Heisenberg octahedron of six spins with a staggered mode

With Pauli matrices X, Y, Z, and no cut-off on the quanta, whose energy is the unit,
H = h + a†a + gV(a + a†), g = 0.3,
h = 0.25(X₁X₂ + Y₁Y₂ + Z₁Z₂ + X₁X₃ + Y₁Y₃ + Z₁Z₃ + X₁X₄ + Y₁Y₄ + Z₁Z₄ + X₁X₅ + Y₁Y₅ + Z₁Z₅ + X₂X₃ + Y₂Y₃ + Z₂Z₃ + X₂X₄ + Y₂Y₄ + Z₂Z₄ + X₂X₆ + Y₂Y₆ + Z₂Z₆ + X₃X₅ + Y₃Y₅ + Z₃Z₅ + X₃X₆ + Y₃Y₆ + Z₃Z₆ + X₄X₅ + Y₄Y₅ + Z₄Z₅ + X₄X₆ + Y₄Y₆ + Z₄Z₆ + X₅X₆ + Y₅Y₆ + Z₅Z₆),
V = Z₁ − Z₂ − Z₃ − Z₄ − Z₅ + Z₆.
Enclose the lowest energy E.

Bounds, which may include a small safety margin, are rounded outwards (lower ones down, upper ones up). Gaps come from the printed numbers.

h has the lowest level −3.000. With |A|² = A†A, dropping |a + gV|² leaves h − 0.09V² ≥ −4.663, where
V² = 6 − 2(Z₁Z₂ + Z₁Z₃ + Z₁Z₄ + Z₁Z₅ − Z₁Z₆ − Z₂Z₃ − Z₂Z₄ − Z₂Z₅ + Z₂Z₆ − Z₃Z₄ − Z₃Z₅ + Z₃Z₆ − Z₄Z₅ + Z₄Z₆ + Z₅Z₆).
The bound ignores the commutators
C = [h, V] = i(X₁Y₂ − Y₁X₂ + X₁Y₃ − Y₁X₃ + X₁Y₄ − Y₁X₄ + X₁Y₅ − Y₁X₅ − X₂Y₆ + Y₂X₆ − X₃Y₆ + Y₃X₆ − X₄Y₆ + Y₄X₆ − X₅Y₆ + Y₅X₆),
D = [V, C] = −4(X₁X₂ + Y₁Y₂ + X₁X₃ + Y₁Y₃ + X₁X₄ + Y₁Y₄ + X₁X₅ + Y₁Y₅ + X₂X₆ + Y₂Y₆ + X₃X₆ + Y₃Y₆ + X₄X₆ + Y₄Y₆ + X₅X₆ + Y₅Y₆),
C†C = 16 − 2(Z₁Z₂ + Z₁Z₃ + Z₁Z₄ + Z₁Z₅ + Z₂Z₆ + Z₃Z₆ + Z₄Z₆ + Z₅Z₆) + 8(X₁X₆ + Y₁Y₆) + 4(X₂X₃ + Y₂Y₃ + X₂X₄ + Y₂Y₄ + X₂X₅ + Y₂Y₅ + X₃X₄ + Y₃Y₄ + X₃X₅ + Y₃Y₅ + X₄X₅ + Y₄Y₅) − 2(X₁X₂Y₃Y₆ + X₁Y₂X₃Y₆ + Y₁X₂Y₃X₆ + Y₁Y₂X₃X₆ + X₁X₂Y₄Y₆ + X₁Y₂X₄Y₆ + Y₁X₂Y₄X₆ + Y₁Y₂X₄X₆ + X₁X₂Y₅Y₆ + X₁Y₂X₅Y₆ + Y₁X₂Y₅X₆ + Y₁Y₂X₅X₆ + X₁X₃Y₄Y₆ + X₁Y₃X₄Y₆ + Y₁X₃Y₄X₆ + Y₁Y₃X₄X₆ + X₁X₃Y₅Y₆ + X₁Y₃X₅Y₆ + Y₁X₃Y₅X₆ + Y₁Y₃X₅X₆ + X₁X₄Y₅Y₆ + X₁Y₄X₅Y₆ + Y₁X₄Y₅X₆ + Y₁Y₄X₅X₆) + 4(X₁Y₂Y₃X₆ + Y₁X₂X₃Y₆ + X₁Y₂Y₄X₆ + Y₁X₂X₄Y₆ + X₁Y₂Y₅X₆ + Y₁X₂X₅Y₆ + X₁Y₃Y₄X₆ + Y₁X₃X₄Y₆ + X₁Y₃Y₅X₆ + Y₁X₃X₅Y₆ + X₁Y₄Y₅X₆ + Y₁X₄X₅Y₆).

Eigenstates have ⟨[H, Va]⟩ = ⟨(C − V)a − gV²⟩ = 0. Adding cg times this and its adjoint turns the square into |a + g(1 − c)V − gcC|², and leaves h − g²[(1 + c²)V² − c(1 − c)D + c²C†C]. Its lowest level, a lower bound on E for any c, is at least −4.633 at c = 0.03, −4.620 at 0.05, −4.616 at 0.1, −4.651 at 0.15 and −4.724 at 0.2 (near the best of eleven values tried, 20 ms in all). For c = 0.1 the operator is
h − 0.0909V² + 0.0081D − 0.0009C†C.

The adiabatic bound works with the coordinate q = (a + a†)/2 instead. The zero-point energy of an oscillator of frequency κ gives a†a ≥ (1 − κ²)q² − (1 − κ)/2, and what is left can be minimized at each q. The lowest level of h + 0.6qV is concave in q, so it lies above its chords, and its slope is at most 3.6 in size. At q = 0, ±0.4, …, ±2.4 it is at least −3.001, −3.452, −4.386, −5.727, −7.101, −8.493, −9.897. With κ = 0.1 the worst piece is −1.533 − 3.48q + 0.99q² − 0.45, at q ≈ 1.758, so E ≥ −5.042. A finer and wider grid gives −5.039 at κ = 0.1, and a coherent state at q = 1.7 gives E ≤ −4.556.

Ritz gives −3.420 with 1 quantum, −3.620 with 2, −4.247 with 4, −4.553 with 8 and −4.5697921 with 16. From below, E ≥ x if every 64×64 pivot Fₙ = h + n − x − (n + 1)g²VFₙ₊₁⁻¹V is positive, where a completed square shows Fₙ ≥ n/2 for large n. With that and Ritz at 27 quanta, E is in [−4.5697926, −4.5697925] (0.2 s). Relative to the shift from h's level (≈ 1.57) the gaps are 5.9% (square), 2.9% (commutator) and 30% (adiabatic).

uncertified means | h | V² | D | C†C
lowest level at c = 0 | −1.68 | 33.13 | 13.77 | 29.07
at c = 0.1 | −1.60 | 33.88 | 11.78 | 30.08
Ritz state, with ⟨a†a⟩ ≈ 3.0 | −1.55 | 34.20 | 10.62 | 31.54

As g varies, with the lower bounds on the left:
g | square | commutator (c) | adiabatic (κ) | E | coherent state
0.075 | −3.061 | −3.046 (0.25) | −3.062 (0.88) | [−3.031, −3.030] | −2.999
0.15 | −3.250 | −3.193 (0.25) | −3.252 (0.6) | [−3.134, −3.133] | −2.999
0.225 | −3.584 | −3.469 (0.25) | −3.741 (0.15) | [−3.351, −3.350] | −3.279
0.3 | −4.663 | −4.616 (0.1) | −5.039 (0.1) | [−4.570, −4.569] | −4.556
0.45 | −8.529 | −8.495 (0.05) | −8.954 (0.05) | [−8.465, −8.464] | −8.460
0.6 | −14.109 | −14.085 (0.03) | −14.564 (0) | [−14.066, −14.065] | −14.056